Young-diagram inequalities for the SU(4) diamond chain with bonds between its nodes

For each n ∈ ℤ, the sites aₙ, bₙ and cₙ have four states (colours), P swaps two sites, and

H = Σₙ [P(aₙ, bₙ) + P(aₙ, cₙ) + P(bₙ, aₙ₊₁) + P(cₙ, aₙ₊₁) + P(bₙ, cₙ) + P(aₙ, aₙ₊₁)].

Bound the ground-state energy per cell, e, in exact rationals.

Bounds and percentage ranges are rounded outwards (lower ends down, upper ends up). The gap and percentages come from the printed bounds.

Averaged over n, let x = ⟨P(aₙ, bₙ) + P(aₙ, cₙ) + P(bₙ, aₙ₊₁) + P(cₙ, aₙ₊₁)⟩/4, y = ⟨P(bₙ, cₙ)⟩ and z = ⟨P(aₙ, aₙ₊₁)⟩, so that e = 4x + y + z. A block here is two groups of sites, with one coupling inside each and one between them. The sum P(A) of all swaps in a group equals Σ(column − row) over the boxes of its Young diagram, which has at most four rows and is written by row lengths. The swaps across are P(A; B) = P(A ∪ B) − P(A) − P(B), and α⊗β → γ gives the diagrams of A, B and A ∪ B. A block's lowest level, averaged over its images under the lattice's symmetries, is a linear inequality on the means, and a linear program combines these.

Single bonds give x ≥ −1, y ≥ −1 and z ≥ −1, so e ≥ −4 − 1 − 1 = −6. Such blocks of three or four gain nothing in x, y and z alone.

Blocks of five sites:
- P(b₁, c₁, b₂, c₂; a₂) is least for [211]⊗[1] → [2111], at −5 + 2 = −3, so x ≥ −3/4 (the last optimum had −1).
- P(a₁, b₁, c₁, a₃; a₂) is least for [211]⊗[1] → [2111], at −5 + 2 = −3, so x + z ≥ −3/2 (was −2).
Then e = 3x + (x + z) + y ≥ −9/4 − 3/2 − 1 = −19/4 = −4.75. An optimal point is x = −3/4, y = −1, z = −3/4.

Blocks of six sites:
- P(a₁, b₁, c₁, b₂, c₂; a₂) is least for [221]⊗[1] → [2211], at −5 + 2 = −3, tied with [311]⊗[1] → [3111], so 4x + z ≥ −3 (was −15/4).
Then e = (4x + z) + y ≥ −3 − 1 = −4. An optimal point is x = −3/5, y = −1, z = −3/5.

All two-group blocks of up to six among seven consecutive sites (ordered a₁, b₁, c₁, a₂, …), with 9 unknowns, stay at −4.

From above, take products of antisymmetrized blocks. A swap is −1 inside one, and between blocks its mean is the chance of equal colours. Periods of 1, 2, 3 and 4 cells were searched.
- Single sites, repeated every two cells: give colour 1 to a₁, colour 2 to b₁, b₂, colour 3 to c₁, c₂ and colour 4 to a₂. Then x = 0, y = 0 and z = 0, so e ≤ 0.
- Pairs, repeated every two cells: antisymmetrize a₁a₂ in colours {1, 2}, b₁c₁ in colours {3, 4} and b₂c₂ in colours {3, 4}. Then x = 0, y = −1 and z = (−1 + 1/2)/2 = −1/4, so e ≤ −5/4 = −1.25.
- Up to four sites, repeated every two cells: antisymmetrize a₁b₁c₁a₂ in a singlet and b₂c₂ in colours {1, 2}. Then x = (−4×1 + 4×1/4)/8 = −3/8, y = −1 and z = (−1 + 1/4)/2 = −3/8, so e ≤ −23/8 = −2.875.

Numerically, weighted clusters of 8 sites certify e ≥ −3.724 (1 s for the best cluster tried), and a matrix-product state of bond dimension 32 certifies e ≤ −3.569 (12 s). The gap between the rational bounds −4 and −23/8 is 1.13, about 22% of the best upper bound's depth below the infinite-temperature energy of 1.5. By the numerical bounds, the rational lower bound's own error is 24 to 39% of that gap.

The matrix-product state has x = −0.5916, y = −0.9993 and z = −0.2040 (uncertified). Its excess over −4, which includes its own error, is the sum of each inequality's slack times its multiplier:

inequality | slack | multiplier | product
4x + z ≥ −3 | 0.4296 | 1 | 0.4296
y ≥ −1 | 0.0007 | 1 | 0.0007

These products, from the rounded means, add up to 0.4303.

With coupling J on the z bonds, e = 4x + y + Jz. Other blocks then matter too:
- P(a₁, b₁, c₁, b₂, a₃; a₂) is least for [221]⊗[1] → [2211], at −5 + 2 = −3, tied with [311]⊗[1] → [3111], so 3x + 2z ≥ −3.

J | optimal x, y, z | e ≥
0 to 1 | −3/4, −1, 0 | −4
1 to 8/3 | −3/5, −1, −3/5 | −17/5 − (3/5)J
8/3 to 4 | −1/3, −1, −1 | −7/3 − J